Bounds on ground-state correlations in the Hubbard model on the sawtooth chain at n = 3/4

Spin-½ electrons move on an infinite one-dimensional lattice with sites A and B in each cell. Each cell's bonds, with the far end's cell offset in brackets, are of two types:
  α (base): A–A(1), with t = 1
  β (teeth): A–B, B–A(1), with t = 1.5
Coordination numbers are 4 for A, and 2 for B.

  H = −Σ_bonds t T_ij + Σ_sites U d_i,

with T_ij = Σ_σ (c†_iσ c_jσ + h.c.), n_i = n_i↑ + n_i↓ and d_i = n_i↑ n_i↓. Here U = 8. There are n = 3/4 electrons per site, or 3/2 per cell, and e is the ground-state energy per site. What can be proved about ⟨d(A0)⟩ and ⟨S(A0)·S(B0)⟩, with S_i the spin at i, and about other local means, in any ground state averaged over the translations and point symmetries of H? Sites are named by position, so B1 is site B of cell 1.

Bounds and proved ranges are rounded outwards (lower ends down, upper ends up). Percentages and ratios come from the printed numbers.

Averaging also over spin rotations changes none of the means bounded here. The state's expectation values (moments) have the given density, and obey four more kinds of constraint. Minimizing and maximizing a mean over all symmetric moments that do so is a semidefinite program, whose dual certifies the range.

Positivity: ⟨O†O⟩ ≥ 0 for every O on one bond, and for all linear combinations of the following. Operators are taken from windows: those of radius 0 to 3, counted in bonds, around the site B0 hold 1, 3, 7 and 11 sites. The largest supplies c_i; b_i. That of radius 1 supplies S_i; {n_i, n_i²}; c_i c_i; c†_i c_j; c_i c_j; ñ_i c_j; S_i c_j; c†_i c_j c_j; S_i S_j; c†_i c_j c_k; S_i b_j; ñ_i ñ_j c_k. Here a pair i, j is a bond; a triple i, j, k is any three connected sites; ñ_i = n_i − 1; b_iσ = (2n_i,−σ − 1)c_iσ. Adjoints and all spin components are included. Positivity is also imposed for all O on the sites A0 B0 A1, B0 A1 B1, A0 A1 B1 and A0 A1 A2. These involve 472 moments and give e ≥ −1.4383.

Energy: a ground state lies below every trial state. Uncorrelated sites, filled at random so as to minimize just the on-site terms, have energy 0. A Hartree–Fock state in a quadrupled cell (local spins up to 0.33, hardly any net spin, densities that differ by up to 0.24 on equivalent sites) gives e ≤ −1.0951. Matrix-product states of bond dimension 16, 40 and 100 give e ≤ −1.3549, −1.3605 and −1.3616. So the moments' energy is held below −1.3616.

Stationarity: ⟨[H, O]⟩ = 0 for every number-conserving O. A search among O of low degree gave 28 independent equations with no new moments, raising the bound to −1.4326. Of four simple examples, the three most violated without stationarity follow. We write P_ij = c†_i↑ c†_i↓ c_j↓ c_j↑ + h.c., X_ij = Σ_σ (c†_iσ c_jσ + h.c.) n_i,−σ, Y_ij = Σ_σ (c†_iσ c_jσ + h.c.)(n_i,−σ − n_j,−σ)², S_ij = ½ c†_i σ c_j + h.c. (σ being the Pauli matrices) and R_kij = c†_k↑ c†_k↓ (c_i↓ c_j↑ + c_j↓ c_i↑) + h.c.
O = Σ_σ n_i,−σ c†_iσ c_jσ − h.c., with i = A1, j = B1, gives after merging equivalent terms
  6⟨d(A1)⟩ − 1.5⟨n(A1) n(B1)⟩ + 6⟨S(A1)·S(B1)⟩ + 3⟨P(A1,B1)⟩ + 4⟨X(A1,B1)⟩ − 4⟨X(B1,A1)⟩ + 4⟨Y(A1,B1)⟩ + 1.5⟨X(A1,A2)⟩ − 0.5⟨n(A1) T(B1,A2)⟩ + 2⟨S(A1)·S(B1,A2)⟩ + ⟨R(A1,B1,A2)⟩ − 0.5⟨n(A1) T(A0,B1)⟩ + 2⟨S(A1)·S(A0,B1)⟩ + ⟨R(A1,A0,B1)⟩ − 0.75⟨n(A1) T(B0,B1)⟩ + 3⟨S(A1)·S(B0,B1)⟩ + 1.5⟨R(A1,B0,B1)⟩ = 0.
Without stationarity, the moments found at the lowest and highest ⟨d(A0)⟩ make it −1.91 and 1.75.
O = Σ_σ c†_iσ c_jσ − h.c., with i = B1, j = A1, gives after merging equivalent terms
  −3⟨n(A1)⟩ + 3⟨n(B1)⟩ + ⟨T(A1,B1)⟩ − 8⟨X(A1,B1)⟩ + 8⟨X(B1,A1)⟩ − 1.5⟨T(A1,A2)⟩ + ⟨T(A0,B1)⟩ + 1.5⟨T(B0,B1)⟩ = 0.
From the best trial state's unrounded means these terms are about −2.22090, 2.27910, 0.94457, −2.37688, 2.12864, −0.91520, −0.09735 and 0.25779, with sum −0.00023. Without stationarity, the moments found at the lowest and highest ⟨d(A0)⟩ make it 1.82 and −1.79.
O = Σ_σ n_i,−σ c†_iσ c_jσ − h.c., with i = A2, j = A1, gives after merging equivalent terms
  4⟨d(A1)⟩ + 1.5⟨X(A1,B1)⟩ − ⟨n(A1) n(A2)⟩ + 4⟨S(A1)·S(A2)⟩ + 2⟨P(A1,A2)⟩ + 4⟨Y(A1,A2)⟩ + 1.5⟨X(A1,B2)⟩ + ⟨X(A0,A2)⟩ − 0.75⟨n(A1) T(B1,A2)⟩ + 3⟨S(A1)·S(B1,A2)⟩ + 1.5⟨R(A1,B1,A2)⟩ − 0.75⟨n(A2) T(A1,B2)⟩ + 3⟨S(A2)·S(A1,B2)⟩ + 1.5⟨R(A2,A1,B2)⟩ − 0.5⟨n(A2) T(A1,A3)⟩ + 2⟨S(A2)·S(A1,A3)⟩ + ⟨R(A2,A1,A3)⟩ = 0.
Without stationarity, the moments found at the lowest and highest ⟨d(A0)⟩ make it −1.10 and 0.72.

Stability: the state is a ground state of H − μN for some chemical potential μ, so ⟨O†[H − μN, O]⟩ ≥ 0. This is imposed for linear combinations of one-site operators from the window of radius 1. Since μ is unknown, they have to conserve N. For Hermitian O it is the sum rule ⟨[O, [H, O]]⟩ ≥ 0:
  O = d(A0) gives 3⟨X(A0,B0)⟩ + 2⟨X(A0,A1)⟩ ≥ 0;
  O = n(A0) gives 3⟨T(A0,B0)⟩ + 2⟨T(A0,A1)⟩ ≥ 0.

The table has the proved ranges as constraints are added, and then as some are weakened again.
constraints | ⟨d(A0)⟩ | ⟨S(A0)·S(B0)⟩ | seconds
single bonds and energy | 0.0000 to 0.3529 | −0.535 to 0.090 | 0.1
positivity and energy | 0.0120 to 0.1078 | −0.266 to −0.103 | 2
+ stationarity | 0.0369 to 0.0725 | −0.250 to −0.118 | 2
+ stability | 0.0369 to 0.0725 | −0.250 to −0.118 | 2
all four, with the mean-field ceiling −1.0951 | 0.0159 to 0.1223 | −0.289 to −0.005 | 2
no energy ceiling | 0.0000 to 0.4951 | −0.323 to 0.188 | 2
no energy ceiling and no stability | 0.0000 to 0.6187 | −0.323 to 0.188 | 2
For ⟨d(A0)⟩, stationarity narrows the range by 63%. With no ceiling it is 14 times as wide, and there stability cuts 20% of the range. For ⟨S(A0)·S(B0)⟩, stationarity narrows the range by 19%. With no ceiling it is 3.9 times as wide.

With all constraints, the proved ranges are these, beside uncertified values.
mean | bonds apart | proved range | best trial state | mean field
⟨n(A0)⟩ | 0 | 0.675 to 0.797 | 0.740 | 0.702
⟨n(B0)⟩ | 0 | 0.703 to 0.825 | 0.760 | 0.798
⟨d(A0)⟩ | 0 | 0.0369 to 0.0725 | 0.0531 | 0.0845
⟨d(B0)⟩ | 0 | 0.026 to 0.054 | 0.037 | 0.053
⟨T(A0,B0)⟩ | 1 | 0.840 to 1.033 | 0.945 | 0.879
⟨T(A0,A1)⟩ | 1 | 0.421 to 0.789 | 0.610 | 0.650
⟨S(A0)·S(B0)⟩ | 1 | −0.250 to −0.118 | −0.194 | −0.116
⟨S(A0)·S(A1)⟩ | 1 | −0.183 to 0.019 | −0.055 | −0.038
⟨n(A0) n(B0)⟩ | 1 | 0.431 to 0.518 | 0.480 | 0.447
⟨n(A0) n(A1)⟩ | 1 | 0.351 to 0.609 | 0.505 | 0.419
⟨P(A0,B0)⟩ | 1 | 0.036 to 0.075 | 0.053 | 0.081
⟨P(A0,A1)⟩ | 1 | −0.020 to 0.068 | 0.023 | 0.047

The sign of the spin correlation is antiferromagnetic for ⟨S(A0)·S(B0)⟩, and left open for ⟨S(A0)·S(A1)⟩. The ranges prove, for instance, ⟨T(A0,B0)⟩ > ⟨T(A0,A1)⟩. They exclude the mean-field value of ⟨d(A0)⟩, ⟨S(A0)·S(B0)⟩ and ⟨P(A0,B0)⟩. The energy itself is known to 5.2% of the 1.3616 gained over the uncorrelated sites: −1.4326 ≤ e ≤ −1.3616.